Critical couplings of the square well, from Birman–Schwinger traces

In the continuum in three dimensions, H = −∇² − g v(r) (ħ = 1, mass ½), with v(r) = 1 for r < 1 and v = 0 beyond. Bound states with ℓ = 0 appear at couplings g₁ < g₂ < …. Bound the first two from the sums Tₙ = Σⱼ gⱼ⁻ⁿ, then repeat for ℓ = 1 and for ℓ = 2.

Bounds are rounded outwards (lower ones down, upper ones up). Percentages come from the printed numbers.

At zero energy the radial function is f, with f″ + 2f′/r = −g v f and f(0) = 1. It joins 1/r at r = 1 when the Jost function D(g) = f(1) + f′(1) vanishes. In f = Σ(−g)ⁿfₙ, with f₀ = 1, the step from v fₙ to fₙ₊₁ turns r^p into r^(p+2)/((p + 2)(p + 3)). With D = Σ(−g)ⁿdₙ, so that dₙ₊₁ = ∫₀¹ r v fₙ dr:

v f₀ = 1
f₁ = r²/6
d₁ = 1/2 = 0.5
v f₁ = r²/6
f₂ = r⁴/120
d₂ = 1/24 ≈ 0.04166667
v f₂ = r⁴/120
f₃ = r⁶/5040
d₃ = 1/720 ≈ 0.001388889
v f₃ = r⁶/5040
f₄ = r⁸/362880
d₄ = 1/40320 ≈ 0.00002480159

Decimals are shown rounded, and later steps use unrounded values. D is the determinant Π(1 − g/gⱼ) of a positive kernel, so T₁ = d₁, T₂ = d₁T₁ − 2d₂, and so on by Newton's identities:

T₂ = 1/4 − 1/12 = 1/6 ≈ 0.1666667
T₃ = 1/12 − 1/48 + 1/240 = 1/15 ≈ 0.06666667
T₄ = 1/30 − 1/144 + 1/1440 − 1/10080 = 17/630 ≈ 0.02698413

Positivity means Tₙ^(−1/n) < g₁ < Tₙ₋₁/Tₙ. By Bonferroni's inequalities, the first zero of D cut off at order n is a lower bound for odd n and an upper one for even n. A validated node count gives 2.4674011 < g₁ < 2.4674012, and brackets give each printed bound's relative error, from the middle of that interval.

n | Tₙ^(−1/n) | Tₙ₋₁/Tₙ | zero at order n
1 | 2.00 (19%) | none | 2.00 (19%)
2 | 2.449 (0.75%) | 3.00 (22%) | 2.536 (2.8%)
3 | 2.4662 (0.049%) | 2.500 (1.3%) | 2.4646 (0.11%)
4 | 2.467305 (0.0039%) | 2.4706 (0.13%) | 2.467479 (0.0032%)

Four traces also define a 2×2 Ritz problem, (T₁ − gT₂)(T₃ − gT₄) = (T₂ − gT₃)², or g² − 45g + 105 = 0. Its roots G₁ ≈ 2.4688 and G₂ ≈ 42.531 give g₁ ≤ 2.4688, 2.3 times closer than T₃/T₄, and g₂ ≤ 42.6. Taking G₂⁻⁴ ≈ 3.06×10⁻⁷ out of T₄ raises that trace's bound from 2.467305 to g₁ ≥ 2.467312, which removes 7.3% of its error. Taking G₁⁻² ≈ 0.16407 out of T₂ gives g₂ ≥ 19.6, which is 12% below the node count's g₂ ≈ 22.207.

For ℓ = 1, the divisor is (p + 2)(p + 5) and D = f(1) + f′(1)/3:
v f₀ = 1
f₁ = r²/10
d₁ = 1/6 ≈ 0.1666667
v f₁ = r²/10
f₂ = r⁴/280
d₂ = 1/120 ≈ 0.008333333
v f₂ = r⁴/280
f₃ = r⁶/15120
d₃ = 1/5040 ≈ 0.0001984127
v f₃ = r⁶/15120
f₄ = r⁸/1330560
d₄ = 1/362880 ≈ 2.755732×10⁻⁶
T₂ = 1/36 − 1/60 = 1/90 ≈ 0.01111111
T₃ = 1/540 − 1/720 + 1/1680 = 1/945 ≈ 0.001058201
T₄ = 1/5670 − 1/10800 + 1/30240 − 1/90720 = 1/9450 ≈ 0.0001058201
Then g² − 105g + 945 = 0, so 9.8598 ≤ g₁ ≤ 9.942 and, from T₂, 31.7 ≤ g₂ ≤ 95.1.

For ℓ = 2, the divisor is (p + 2)(p + 7) and D = f(1) + f′(1)/5:
v f₀ = 1
f₁ = r²/14
d₁ = 1/10 = 0.1
v f₁ = r²/14
f₂ = r⁴/504
d₂ = 1/280 ≈ 0.003571429
v f₂ = r⁴/504
f₃ = r⁶/33264
d₃ = 1/15120 ≈ 0.00006613757
v f₃ = r⁶/33264
f₄ = r⁸/3459456
d₄ = 1/1330560 ≈ 7.515633×10⁻⁷
T₂ = 1/100 − 1/140 = 1/350 ≈ 0.002857143
T₃ = 1/3500 − 1/2800 + 1/5040 = 1/7875 ≈ 0.0001269841
T₄ = 1/78750 − 1/98000 + 1/151200 − 1/332640 = 37/6063750 ≈ 6.101835×10⁻⁶
Then g² − 189g + 3465 = 0, so 20.121 ≤ g₁ ≤ 20.58 and, from T₂, 44.9 ≤ g₂ ≤ 169.

In these two cases node counts give g₁ ≈ 9.8696 and 20.191, and g₂ ≈ 39.478 and 59.680, so g₂/g₁ goes from 9.00 to 4.00 and 2.96. Bargmann's 1/T₁ now falls short of g₁ by 39% and 50%, and T₂^(−1/2) by 3.9% and 7.3%. These intervals don't order the second ℓ = 0 level and the first ℓ = 2 level, which the node count puts at g ≈ 22.207 and 20.191.